The first gap of a non-separable two-dimensional optical lattice, without searching the zone

An atom in the infinite continuum has H = −(∂x² + ∂y²) + V, of period 2π in each coordinate, with

V = −1.5 C₁ − 1.5 C₂ − 0.2 C₃ − 0.1 C₄ + 0.5 C₅
C₁ = cos x
C₂ = cos y
C₃ = cos 2x
C₄ = cos x cos y
C₅ = cos x cos 2y

All quantities are dimensionless, and Eₙ(k) is the nth Bloch level. Bound Δ = min E₂(k) − max E₁(k).

Bounds are rounded outwards (lower ones down, upper ones up). Percentages and bounds on Δ come from the printed numbers.

First compare with separable potentials. For factors in [−1, 1], a product falls short of 1 by at most the sum of their shortfalls, and is at most the mean of their squares. Both bounds are exact at the origin:

−1 + cos x + cos y ≤ C₄ ≤ 1/2 + (1/4) cos 2x + (1/4) cos 2y
−1 + cos x + cos 2y ≤ C₅ ≤ 1/2 + (1/4) cos 2x + (1/4) cos 4y
V ≥ V₋ = −0.55 − cos x − 0.225 cos 2x − 1.5 cos y + 0.475 cos 2y
V ≤ V₊ = 0.35 − 1.6 cos x − 0.075 cos 2x − 1.6 cos y + 0.125 cos 4y

Their bands are sums of one-dimensional bands, whose edges are periodic or antiperiodic levels. Leaving out the constants:

axis | V₋: band 1 starts above | V₋: band 2 starts above | V₊: band 1 ends below
x | −0.426 | 0.646 | −0.790
y | −0.612 | 0.451 | −0.767

So E₁ ≤ 0.35 − 0.79 − 0.767 = −1.207 and, exciting along y, E₂ ≥ −0.55 − 0.426 + 0.451 = −0.525. That proves Δ ≥ 0.682.

Next put walls at x, y = ±π. Every Bloch state is allowed by free (Neumann) walls, and every state within hard (Dirichlet) walls obeys any Bloch condition. So at all k, E₂ is at least the second free level N₂, and E₁ at most the first hard level D₁. The box's states separate by parity. Term by term V ≥ −(1.5×1 + 1.5×1 + 0.2×1 + 0.1×1 + 0.5×1) = −3.8, and subdividing the cell proves V ≥ v = −2.85.

The factor cosⁿ(x/2) vanishes on the walls, and has ⟨−∂x²⟩ = n²/(8n − 4) and ⟨cos hx⟩ = n!²/[(n − h)!(n + h)!]. The product with n = 3 and 2 has kinetic energy 9/20 + 1/3, and ⟨C₁⟩ = 3/4, ⟨C₂⟩ = 2/3, ⟨C₃⟩ = 3/10, ⟨C₄⟩ = 1/2 and ⟨C₅⟩ = 1/8. So D₁ ≤ −1.389, which with the bound from V₋ gives Δ ≥ 0.864.

N₂ is the least of the second all-even free level and the other parities' lowest ones. To see how one is bounded, take the lowest that is odd only in y.

function | kinetic energy t | mean square
f₁ = sin(y/2) | 0.25 | 1/2
f₂ = cos x sin(y/2) | 1.25 | 1/4
f₃ = sin(3y/2) | 2.25 | 1/2
f₄ = cos x sin(3y/2) | 3.25 | 1/4
f₅ = cos 2x sin(y/2) | 4.25 | 1/4
f₆ = cos 2x sin(3y/2) | 6.25 | 1/4
f₇ = sin(5y/2) | 6.25 | 1/2
f₈ = cos x sin(5y/2) | 7.25 | 1/4
f₉ = cos 3x sin(y/2) | 9.25 | 1/4
f₁₀ = cos 2x sin(5y/2) | 10.25 | 1/4

C₁f₁ = f₂
C₂f₁ = −(1/2) f₁ + (1/2) f₃
C₃f₁ = f₅
C₄f₁ = −(1/2) f₂ + (1/2) f₄
C₅f₁ = −(1/2) f₄ + (1/2) f₈
Vf₁ = 0.75 f₁ − 1.45 f₂ − 0.75 f₃ − 0.3 f₄ − 0.2 f₅ + 0.25 f₈
C₁f₂ = (1/2) f₁ + (1/2) f₅
C₂f₂ = −(1/2) f₂ + (1/2) f₄
C₃f₂ = (1/2) f₂ + (1/2) f₉
C₄f₂ = −(1/4) f₁ + (1/4) f₃ − (1/4) f₅ + (1/4) f₆
C₅f₂ = −(1/4) f₃ − (1/4) f₆ + (1/4) f₇ + (1/4) f₁₀
Vf₂ = −0.725 f₁ + 0.65 f₂ − 0.15 f₃ − 0.75 f₄ − 0.725 f₅ − 0.15 f₆ + 0.125 f₇ − 0.1 f₉ + 0.125 f₁₀

Orthogonal to f₁ and f₂, H ≥ t + v ≥ 2.25 − 2.85 = −0.6. So E = −1.11 is a lower bound if the Schur complement of H − E on f₁ and f₂ is nonnegative. Each other function lowers that by at most the product of its couplings over t + v − E, which leaves 1/2 × [[a, b], [b, c]], with
a = 2.11 − 0.5625/0.51 − 0.045/1.51 − 0.02/2.51 − 0.03125/5.51 ≥ 0.963
c = 1.505 − 0.0225/0.51 − 0.28125/1.51 − 0.2628125/2.51 − 0.026875/4.51 − 0.005/7.51 − 0.0078125/8.51 ≥ 1.162
|b| = |−0.725 − 0.1125/0.51 − 0.1125/1.51 − 0.0725/2.51| ≤ 1.049
As a > 0 and ac ≥ b², this level is at least −1.11. That is no better than the −0.525 from V₋.

In large bases of sines and cosines, Ritz's method and a Schur complement, with V ≥ −2.85 on the omitted functions, give:

walls | first function | its energy | lowest level | second level
free | 1 | 0 | [−1.444, −1.443] | [0.710, 0.711]
free | sin(y/2) | 1 | [−0.27678, −0.27677] | –
free | sin(x/2) | 1 | [−0.021, −0.020] | –
free | sin(x/2) sin(y/2) | 1.975 | [1.313, 1.314] | –
hard | cos(x/2) cos(y/2) | −1.025 | [−1.41806, −1.41805] | –

So N₂ ≥ −0.27678, from the sin(y/2) level, D₁ ≤ −1.41805, and Δ ≥ 1.14127. Conversely, E₂ ≤ −0.27677 at k = (0, 1/2) and E₁ ≥ −1.41806 at (1/2, 1/2), so Δ ≤ 1.14129. Reflected in the walls, a box's states are Bloch states, and here the walls lose nothing within the precision. Smaller bases, with at least one function for each level, fall short of that upper bound on Δ as follows.

kinetic energy up to | free functions | N₂ ≥ | D₁ ≤ | Δ ≥ | relative shortfall | time
1 | 6 | −2.01 | −1.02 | −0.99 | 187% | 22 ms
2.5 | 13 | −0.87 | −1.39 | 0.52 | 54% | 37 ms
5 | 22 | −0.306 | −1.403 | 1.097 | 3.9% | 23 ms
10 | 39 | −0.27718 | −1.41752 | 1.14034 | 0.083% | 29 ms
20 | 71 | −0.27678 | −1.41804 | 1.14126 | 0.0026% | 21 ms

Moving one pair of walls to 0 and 2π gives N₂ ≥ −1.433 and D₁ ≤ −0.008 for x; N₂ ≥ −1.43 and D₁ ≤ −0.269 for y. Each of these fails to separate the bands.